Extended Bose–Hubbard model on the zincblende lattice at filling 1

Each site of the infinite zincblende lattice (the diamond net, with A and B sites alternating) holds any number of bosons, n = b†b. An A site (1/2 of all) has 4 neighbours, and a B site has 4 neighbours.
H = −Σ_⟨ij⟩ K_ij + Σ_⟨ij⟩ n_i n_j + Σ u_i, with K_ij = b_i†b_j + h.c. and u = 5n(n − 1), to which B sites add 3n.
Bound e, the lowest energy per site at mean density ⟨n⟩ = 1.

Bounds and percentage ranges are rounded outwards (lower ends down, upper ends up). Gaps and other percentages come from the printed numbers.

Anderson's bound writes H as a sum of overlapping cluster Hamiltonians h, each at least its lowest level. A chemical potential handles the density: replacing u by v = u − 4n shifts e by −4. Each h conserves N = Σ n, so small N can be diagonalized (levels at or near the minimum are rounded down, to certified floors). For the tail of large N, h is bounded by a sum of one-site floors, since ±K_ij ≤ n_i + n_j, and n_i n_j ≥ 0.
A bond, from A to B, has h = −K₁₂ + n₁n₂ + ¼v₁ + ¼v₂. On |0, 2⟩, |1, 1⟩, |2, 0⟩ it is [2, −√2, 0; −√2, −1/4, −√2; 0, −√2, 1/2]. For N = 0…3 the lowest levels are 0, −1.693, −1.6998, 0.01. For whole n the floor is 1.25n² − 3.25n ≥ 2n − 5.5 on A and 1.25n² − 2.5n ≥ 2n − 4 on B, so h ≥ 2N − 9.5, which is at least −1.5 from N = 4 on. So e ≥ 4 + 2 × (−1.6998) ≥ 0.600.

For the star of bonds around an A site, let h be 0.67u − 5.31n at the centre, plus the mean of 0.45u − 3.86n − 2.24K + 2.28n n_centre over its 4 neighbours. For N = 0…7 the lowest levels are 0, −5.564, −6.708, −7.282, −7.5478, −7.54, −7.209, −6.557, and none is below −5.622 from there to N = 14. For whole n the floor is 3.35n² − 10.9n ≥ 2n − 12.4 on the centre and 0.5625n² − 1.75n ≥ 2n − 6.1875 on each of 4 tips, so h ≥ 2N − 37.15, which is at least −7.15 from N = 15 on.
For the star of bonds around a B site, let h be 0.55u − 4.17n at the centre, plus the mean of 0.33u − 2.72n − 1.76K + 1.72n n_centre over its 4 neighbours. For N = 0…8 the lowest levels are 0, −2.873, −3.746, −4.38, −4.828, −5.0792, −5.078, −4.856, −4.436, and none is below −3.809 from there to N = 15. For whole n the floor is 2.75n² − 7.03n ≥ 1.4n − 5.86 on the centre and 0.4125n² − 1.5325n ≥ 1.4n − 5.13 on each of 4 tips, so h ≥ 1.4N − 26.38, which is at least −3.98 from N = 16 on.
The stars add up to H with u replaced by u − 8.03n, so e ≥ 8.03 + 1/2 × (−7.5478) + 1/2 × (−5.0792) ≥ 1.716.

Trial states bound e from above. The best Gutzwiller product of one-site states that was found has probabilities P(0), P(1), … ≈ 0.083, 0.659, 0.244, 0.014, <0.001, … with |⟨b⟩| = 0.91 on A, and 0.295, 0.604, 0.097, 0.004, <0.001, … with |⟨b⟩| = 0.80 on B. From its unrounded amplitudes, on-site energy 3.1989, neighbours' interaction 1.9274 and hopping −2.8955 give e ≤ 2.231. Products of clusters of 2 sites, holding 1/4 of the bonds, give 2.179. Those of 4 sites, holding 3/8 of the bonds, give 2.152.

In the table, a cluster's bonds first have equal weights within a class, each with its share of its ends. Then each u, n, K_ij and n_i n_j gets its own weight. The chemical potential is optimized for every entry. Sectors up to the listed N are certified one by one, on symmetric states, which hold the lowest level by Perron–Frobenius. A double star is a bond and every bond that touches it. An asterisk means that the tail's floor is reached, so a higher N could do better. Gaps from the reweighted bounds to 2.152 are relative to T = 2.93, the size of the hopping energy in the cluster product.
clusters | sites | N ≤ | states in the largest sector | e ≥ (equal) | e ≥ (reweighted) | gap | seconds
bonds | 2 | 24 | 25 | 0.600 | 0.600 | 53% | 0.1
stars | 5, 5 | 16 | 359 | 1.692 | 1.718 | 15% | 2
hexagons | 6 | 15 | 2706 | 1.554 | 1.554 | 20% | 1
double stars | 8 | 24 | 143468 | 1.746 | 1.813* | 12% | 240

For the double stars, leaving the weights of n, of u or of the bonds unoptimized gives 1.805, 1.769 or 1.764. With all weights free, also making equivalent sites agree on every P(n) up to n = 4 gives 1.817. Thus 1.817 ≤ e ≤ 2.152, and the Gutzwiller bound is too high by 2.6% to 15% of T.

With the hopping scaled by s, using reweighted stars:
s | e ≥ | Gutzwiller e ≤ | its largest |⟨b⟩|
1/4 | 3.420 | 3.500 | 0
1/2 | 3.091 | 3.414 | 0.60
3/4 | 2.477 | 2.907 | 0.83
5/4 | 0.894 | 1.473 | 0.95
3/2 | 0.030 | 0.663 | 0.97
2 | −1.774 | −1.056 | 1.00
As e is concave in s, the true hopping energy at s = 1 is at least (−1.774 − 2.152)/1 = −3.926 and at most (2.152 − 3.091)/0.5 = −1.878.